Mean inverse distances in the exact ground state of masses 2, 1 and ∞ and charges −3/4, −1 and 3

In the 3D continuum (ħ = 1), three particles with masses 2, 1 and ∞ and charges −3/4, −1 and 3 have
H = p₁²/4 + p₂²/2 + 3/(4r₁₂) − 9/(4r₁₃) − 3/r₂₃.
E is the bottom of the spectrum, with particle 3 fixed. Bound ⟨1/r₁₂⟩ and ⟨1/r₂₃⟩ in the ground state.

Final and intermediate bounds are rounded outwards (lower ones down, upper ones up), with their coefficients rounded in the safe direction and ⟨r₁₂⟩ up. Percentages come from the printed numbers.

1. A trial state. Any state's mean energy bounds E from above. Put r₁₂ = x + y, r₁₃ = x + z, r₂₃ = y + z, with volume r₁₂r₁₃r₂₃ dx dy dz. For the weight exp(−αx − βy − γz), let Π = αβγ. In units of 1/Π³, the overlap (the integral of 1) is 2(α + β + γ)(αβ + αγ + βγ) − 4Π, and the integral of 1/r₁₂ is 2α²β² + (α + β + γ)Π. By parts, ψ = e^(−F) has ⟨p²⟩ = ⟨∇²F⟩/2. Take ψ = exp(r₁₂/2 − 11r₁₃/2 − 7r₂₃/2).
ψ² has (α, β, γ) = (10, 6, 18), Π = 1080 and overlap 2·34·348 − 4·1080 = 19344. 1/r₁₂ gives 2·60² + 36720 = 43920, 1/r₁₃ gives 2·180² + 36720 = 101520 and 1/r₂₃ gives 2·108² + 36720 = 60048.
Then p₁² gives −(1/2)·43920 + (11/2)·101520 = 536400 and p₂² gives −(1/2)·43920 + (7/2)·60048 = 188208. The kinetic energy is (1/4)·536400 + (1/2)·188208 = 228204 and the net attraction is −(3/4)·43920 + (9/4)·101520 + 3·60048 = 375624.
Multiplying the exponents by λ gives ⟨H⟩ ≤ 11.798λ² − 19.418λ. At λ ≈ 0.8229, E ≤ −19.418²/(4·11.798) ≤ −7.989. That's below the threshold −81/16, so a ground state exists.

2. Bazley's bound. Without 3/(4r₁₂) the ground state is exp(−9r₁₃/2 − 3r₂₃), at −81/16 − 9/2 = −153/16, and the next level is 27/8 higher. The bare ground state has ⟨r₁₂⟩ = 3/9 + 3/6 − (3·(9/2)² + 7·(9/2)·3 + 3·3²)/(2·(15/2)³) = 463/750, so by Cauchy–Schwarz 3/(4r₁₂) is at least (3/4)/(463/750) times its projector. That lifts this one state and leaves the next level where it is.
E ≥ −153/16 + min((3/4)/(463/750), 27/8) ≥ −8.348.

3. Varying the repulsion. The ground state is a trial state for H + s/r₁₂, so a lower bound L on that gives s⟨1/r₁₂⟩ ≥ L + 7.989.
s = −0.75: L = −153/16 ≥ −9.563, so ⟨1/r₁₂⟩ ≤ 2.10.
s = −0.375: L = −153/16 + min((3/8)/0.6174, 27/8) ≥ −8.956, so ⟨1/r₁₂⟩ ≤ 2.58.
s = 0.65: L = −153/16 + min(1.4/0.6174, 27/8) ≥ −7.295, so ⟨1/r₁₂⟩ ≥ 1.06.
s = 1.25: L = −153/16 + min(2.0/0.6174, 27/8) ≥ −6.324, so ⟨1/r₁₂⟩ ≥ 1.33.
s = 2.25: L = −153/16 + min(3/0.6174, 27/8) ≥ −6.188, so ⟨1/r₁₂⟩ ≥ 0.800.

4. Varying particle 2's attraction. The same works for H + s/r₂₃. For 1s exponents a and b, ⟨r₁₂⟩ = 3/(2a) + 3/(2b) − (3a² + 7ab + 3b²)/(2(a + b)³).
s = −2: the exponent becomes 5 and ⟨r₁₂⟩ ≤ 0.4624; L = −81/16 − 5²/2 + min((3/4)/0.4624, 3.796875) ≥ −15.941, so ⟨1/r₂₃⟩ ≤ 3.98.
s = −0.8: the exponent becomes 3.8 and ⟨r₁₂⟩ ≤ 0.5324; L = −81/16 − 3.8²/2 + min((3/4)/0.5324, 3.796875) ≥ −10.874, so ⟨1/r₂₃⟩ ≤ 3.61.
s = 0.8: the exponent becomes 2.2 and ⟨r₁₂⟩ ≤ 0.7749; L = −81/16 − 2.2²/2 + min((3/4)/0.7749, 1.815) ≥ −6.515, so ⟨1/r₂₃⟩ ≥ 1.84.
s = 2: the exponent becomes 1 and ⟨r₁₂⟩ ≤ 1.548; L = −81/16 − 1²/2 + min((3/4)/1.548, 0.375) ≥ −5.188, so ⟨1/r₂₃⟩ ≥ 1.40.

5. The virial theorem. The kinetic energy is T = −E ≥ 7.989, and dilating the bare bound −153/16 limits the attraction to 2√((153/16)T). The repulsion is the attraction less 2T, and that limit falls for T > 153/64, so ⟨1/r₁₂⟩ ≤ 2(√((153/16)·7.989) − 7.989)/(3/4) ≤ 2.01.

Result: 1.33 ≤ ⟨1/r₁₂⟩ ≤ 2.01 and 1.84 ≤ ⟨1/r₂₃⟩ ≤ 3.61. The trial state has 1.87 and 2.55, and the widths are 36.4% and 69.4% of those, against 4.5% for the energy. A large basis gives 1.91 and 2.63 (uncertified).

Second case. Three particles with masses 2, 1 and ∞ and charges −3/2, −1 and 3 have
H = p₁²/4 + p₂²/2 + 3/(2r₁₂) − 9/(2r₁₃) − 3/r₂₃.

1. A trial state. Take ψ = exp(−5r₁₃/2 − r₂₃/2).
ψ² has (α, β, γ) = (5, 1, 6), Π = 30 and overlap 2·12·41 − 4·30 = 864. 1/r₁₂ gives 2·5² + 360 = 410, 1/r₁₃ gives 2·30² + 360 = 2160 and 1/r₂₃ gives 2·6² + 360 = 432.
Then p₁² gives (5/2)·2160 = 5400 and p₂² gives (1/2)·432 = 216. The kinetic energy is (1/4)·5400 + (1/2)·216 = 1458 and the net attraction is −(3/2)·410 + (9/2)·2160 + 3·432 = 10401.
Multiplying the exponents by λ gives ⟨H⟩ ≤ 1.6875λ² − 12.0381λ. At λ ≈ 3.567, E ≤ −12.0381²/(4·1.6875) ≤ −21.469. That's below the threshold −81/4, so a ground state exists.

2. Bazley's bound. Without 3/(2r₁₂) the ground state is exp(−9r₁₃ − 3r₂₃), at −81/4 − 9/2 = −99/4, and the next level is 27/8 higher. The bare ground state has ⟨r₁₂⟩ = 3/18 + 3/6 − (3·9² + 7·9·3 + 3·3²)/(2·12³) = 205/384, so by Cauchy–Schwarz 3/(2r₁₂) is at least (3/2)/(205/384) times its projector.
E ≥ −99/4 + min((3/2)/(205/384), 27/8) = −17991/820 ≥ −21.941.

3. Varying the repulsion. The ground state is a trial state for H + s/r₁₂, so a lower bound L on that gives s⟨1/r₁₂⟩ ≥ L + 21.469.
s = −1.5: L = −99/4 = −24.75, so ⟨1/r₁₂⟩ ≤ 2.19.
s = −0.75: L = −99/4 + min((3/4)/0.5339, 27/8) ≥ −23.346, so ⟨1/r₁₂⟩ ≤ 2.51.
s = 0.1: L = −99/4 + min(1.6/0.5339, 27/8) ≥ −21.754, so ⟨1/r₁₂⟩ ≥ −2.85.
s = 0.3: L = −99/4 + min(1.8/0.5339, 27/8) ≥ −21.379, so ⟨1/r₁₂⟩ ≥ 0.3.
s = 1.2: L = −99/4 + min(2.7/0.5339, 27/8) = −21.375, so ⟨1/r₁₂⟩ ≥ 0.0783.

4. Varying particle 2's attraction. The same works for H + s/r₂₃.
s = −2: the exponent becomes 5 and ⟨r₁₂⟩ ≤ 0.3514; L = −81/4 − 5²/2 + min((3/2)/0.3514, 9.375) ≥ −28.482, so ⟨1/r₂₃⟩ ≤ 3.51.
s = −1: the exponent becomes 4 and ⟨r₁₂⟩ ≤ 0.4181; L = −81/4 − 4²/2 + min((3/2)/0.4181, 6) ≥ −24.663, so ⟨1/r₂₃⟩ ≤ 3.20.
s = 1: the exponent becomes 2 and ⟨r₁₂⟩ ≤ 0.7736; L = −81/4 − 2²/2 + min((3/2)/0.7736, 1.5) = −20.75, so ⟨1/r₂₃⟩ ≥ 0.719.

5. The virial theorem. The kinetic energy is T = −E ≥ 21.469, and dilating the bare bound −99/4 limits the attraction to 2√((99/4)T). The repulsion is the attraction less 2T, and that limit falls for T > 99/16, so ⟨1/r₁₂⟩ ≤ 2(√((99/4)·21.469) − 21.469)/(3/2) ≤ 2.11.

Result: 0.3 ≤ ⟨1/r₁₂⟩ ≤ 2.11 and 0.719 ≤ ⟨1/r₂₃⟩ ≤ 3.20. The trial state has 1.69 and 1.78, and the widths are 107% and 139% of those, against 2.2% for the energy. A large basis gives 1.60 and 1.72 (uncertified).